Onsager's lower bound for the americium atom

The americium atom has 95 electrons and a fixed nucleus, with H = Σᵢ(−½∇ᵢ² − 95/rᵢ) + W (continuum, nonrelativistic, atomic units), where W sums 1/rᵢⱼ over 4465 pairs. Bound its lowest energy E by replacing W with a one-electron potential.

Bounds are rounded outwards (lower ones down, upper ones up). Gaps and percentages come from the printed numbers.

The Hartree–Fock determinant [Rn] 5f⁷ 6d 7s ¹⁰D° gives E ≤ −27695. Its repulsion, 10343, is a spherical Hartree energy of 10798 less X = 455 for exchange and self-interaction. Dropping W leaves hydrogenic shells with 2, 8, 18, 32 and 35 electrons, so E ≥ −95²(2/2 + 8/8 + 18/18 + 32/32 + 35/50) ≥ −42418.

Smear each electron into a unit cloud ∝ exp(−|x − xᵢ|²/s²). By Newton's theorem two clouds repel by at most 1/rᵢⱼ, and the 95 clouds minus any screening charge σ have positive Coulomb energy, a square that we drop. If σ is a sum of Gaussians with charges q and radii a,

W ≥ Σᵢu(rᵢ) − D,  u(r) = Σq erf(r/√(a² + s²))/r − 1/(√(2π)s),  D = ΣΣqq′/√(π(a² + a′²)).

The electrons are now independent, so E is at least the sum of the 95 lowest levels of −½∇² − 95/r + u, less D. One Gaussian, with q = 71.6, a = 0.22 and s = 0.058, makes u = 71.6 erf(r/√0.051764)/r − 1/(0.058√(2π)) and D = 71.6²/(0.22√(2π)) ≤ 9296.38. Sturm counts bound the levels from below, per electron: 1s² −4165.04, 2s² −790.19, 2p⁶ −787.31, 3s² −199.99, 3p⁶ −194.67, 3d¹⁰ −183.39, 4s² −57.19, 4p⁶ −52.66, 4d¹⁰ −42.97, 5s² −30.61, 5p⁶ −28.86, 4f¹⁴ −27.35, 5d¹⁰ −25.43, 6s² −20.93, 5f¹⁴ −20.22, 6p −20.09, so E ≥ −20112.87 − 9296.38 ≥ −29410.

Mean radii run from 0.016 to 5.4, so let each electron take, at each r, the allowed s that makes u largest. Each row refits the parameters (the first four rows start from the later ones), and its gap is measured from −27695.

Gaussians in σ | total charge | allowed widths | E ≥ | gap | gap/X | seconds
1 | 71.6 | 0.058 | −29410 | 1715 | 3.77 | 0.7
6 | 93.67 | 0.045 | −28715 | 1020 | 2.24 | 1
6 | 93.8 | 0.026, 0.098 | −28342 | 647 | 1.42 | 1
6 | 94 | 0.021, 0.056, 0.18 | −28245 | 550 | 1.21 | 2
1 | 69.2 | all | −29099 | 1404 | 3.09 | 0.6
2 | 83.1 | all | −28290 | 595 | 1.31 | 0.7
3 | 90.8 | all | −28164 | 469 | 1.03 | 2
4 | 93.1 | all | −28142 | 447 | 0.982 | 2
5 | 94.4 | all | −28140 | 445 | 0.978 | 3
6 | 94.8 | all | −28138 | 443 | 0.974 | 3

Of the first row's gap, more Gaussians alone remove 41%, free widths alone 18%, and both 74%.

With the single width 0.045, (q, a) = (4.8, 0.051), (0.67, 0.067), (14.6, 0.098), (34.1, 0.25), (26.2, 0.66), (13.3, 1.7) gives D ≤ 10139.99 and, per electron, the lower bounds 1s² −4078.28, 2s² −731.79, 2p⁶ −721.39, 3s² −188.91, 3p⁶ −179.92, 3d¹⁰ −159.48, 4s² −53.79, 4p⁶ −49.12, 4d¹⁰ −39.41, 4f¹⁴ −25.05, 5s² −18.47, 5p⁶ −16.58, 5d¹⁰ −13.05, 6s² −10.17, 6p⁶ −9.65, 7s² −9.07, 5f⁷ −9.04, so E ≥ −18574.30 − 10139.99 ≥ −28715.

The last row's (q, a) = (1.6, 0.015), (5.2, 0.041), (13.3, 0.098), (31.7, 0.24), (27.8, 0.61), (15.2, 1.4) gives D ≤ 10804.02 (the unrounded sum of self-energies near 68.1, 263, 720, 1670, 505, 65.8 and cross terms near 215, 242, 238, 82.3, 19.6, 735, 764, 267, 63.7, 1835, 675, 163, 1517, 383, 312). At a few radii, with one term for each Gaussian and the smeared electron's self-energy last, adding the terms as rounded:

r | best s | u(r) | screened charge 95 − ru
0.01 | 0.011 | 88 + 136 + 152 + 149 + 51 + 12 − 36 = 552 | 89.5
0.03 | 0.017 | 50 + 115 + 146 + 148 + 51 + 12 − 23 = 499 | 80.0
0.1 | 0.036 | 16.0 + 51.5 + 109.7 + 139.5 + 50.9 + 12.2 − 11.1 = 368.7 | 58.1
0.3 | 0.084 | 5.3 + 17.3 + 44.3 + 95.6 + 47.2 + 12.0 − 4.7 = 217.0 | 29.9
1 | 0.29 | 1.60 + 5.20 + 13.30 + 31.69 + 26.79 + 10.30 − 1.38 = 87.50 | 7.5
3 | 1.1 | 0.53 + 1.73 + 4.43 + 10.56 + 9.26 + 4.98 − 0.36 = 31.13 | 1.6
10 | 4.2 | 0.160 + 0.520 + 1.329 + 3.168 + 2.778 + 1.518 − 0.095 = 9.378 | 1.2

Its lowest levels, beside those of the bare nucleus:

subshell | electrons | −95²/2n² | level ≥ | running sum
1s | 2 | −4513 | −3976.30 | −7952.60
2s | 2 | −1128 | −698.96 | −9350.52
2p | 6 | −1128 | −678.91 | −13423.98
3s | 2 | −501 | −179.14 | −13782.26
3p | 6 | −501 | −168.87 | −14795.48
3d | 10 | −501 | −149.22 | −16287.68
4s | 2 | −282 | −46.24 | −16380.16
4p | 6 | −282 | −41.34 | −16628.20
4d | 10 | −282 | −32.03 | −16948.50
4f | 14 | −282 | −18.96 | −17213.94
5s | 2 | −181 | −9.84 | −17233.62
5p | 6 | −181 | −7.86 | −17280.78
5d | 10 | −181 | −4.34 | −17324.18
6s | 2 | −125 | −1.24 | −17326.66
6p | 6 | −125 | −0.73 | −17331.04
5f | 9 | −181 | −0.28 | −17333.56

So E ≥ −17333.56 − 10804.02 ≥ −28138, and the gap of 443 is 1.6% of the upper bound's size and 4.3% of the repulsion. Compared with the determinant, the lowest filling has 2 more in 5f, with 1 fewer in 6d and 1 fewer in 7s. Deleting each Gaussian in turn, without refitting, costs 73, 383, 1215, 2728, 753 and 85.

Evaluating each step in the determinant splits the gap (uncertified):

source | first row | last row
smearing | 672 | 191
square: clouds about their spherical mean | 379 | 246
square: that mean minus σ | 523 | 3
the rest: orbital relaxation, mesh and rounding | 141 | 3

The hole energy, u minus the potential of σ, stands in for exchange. Per electron:

orbital | ⟨r⟩ | s there | exchange | hole energy | ratio
1s | 0.016 | 0.012 | −33.5 | −51.1 | 1.5
2s | 0.066 | 0.027 | −14.1 | −24.4 | 1.7
2p | 0.056 | 0.024 | −14.0 | −27.0 | 1.9
3s | 0.16 | 0.050 | −7.29 | −13.2 | 1.8
3p | 0.16 | 0.050 | −7.16 | −13.9 | 1.9
3d | 0.14 | 0.045 | −7.02 | −14.7 | 2.1
4s | 0.35 | 0.097 | −3.97 | −7.18 | 1.8
4p | 0.35 | 0.097 | −3.81 | −7.29 | 1.9
4d | 0.34 | 0.094 | −3.54 | −7.31 | 2.1
4f | 0.33 | 0.091 | −3.13 | −7.25 | 2.3
5s | 0.72 | 0.21 | −1.83 | −3.52 | 1.9
5p | 0.75 | 0.22 | −1.68 | −3.41 | 2.0
5d | 0.83 | 0.24 | −1.36 | −3.08 | 2.3
5f | 1.2 | 0.37 | −0.913 | −2.17 | 2.4
6s | 1.7 | 0.56 | −0.608 | −1.33 | 2.2
6p | 1.9 | 0.64 | −0.476 | −1.15 | 2.4
6d | 3.2 | 1.2 | −0.258 | −0.614 | 2.4
7s | 5.4 | 2.2 | −0.108 | −0.281 | 2.6

Summed over the determinant's electrons, hole energies overshoot exchange by 35, 99, 129, 123, 40, 5.8 and 0.17 in shells n = 1, 2, 3, 4, 5, 6 and 7. The Thomas–Fermi energy −0.768745 × 95^(7/3) = −31657 is provably too low, and with Scott's term 95²/2 it becomes −27145, which is provably too high. The gap is 2934 times the 7s orbital's binding energy, 0.151, far too coarse for ionization energies.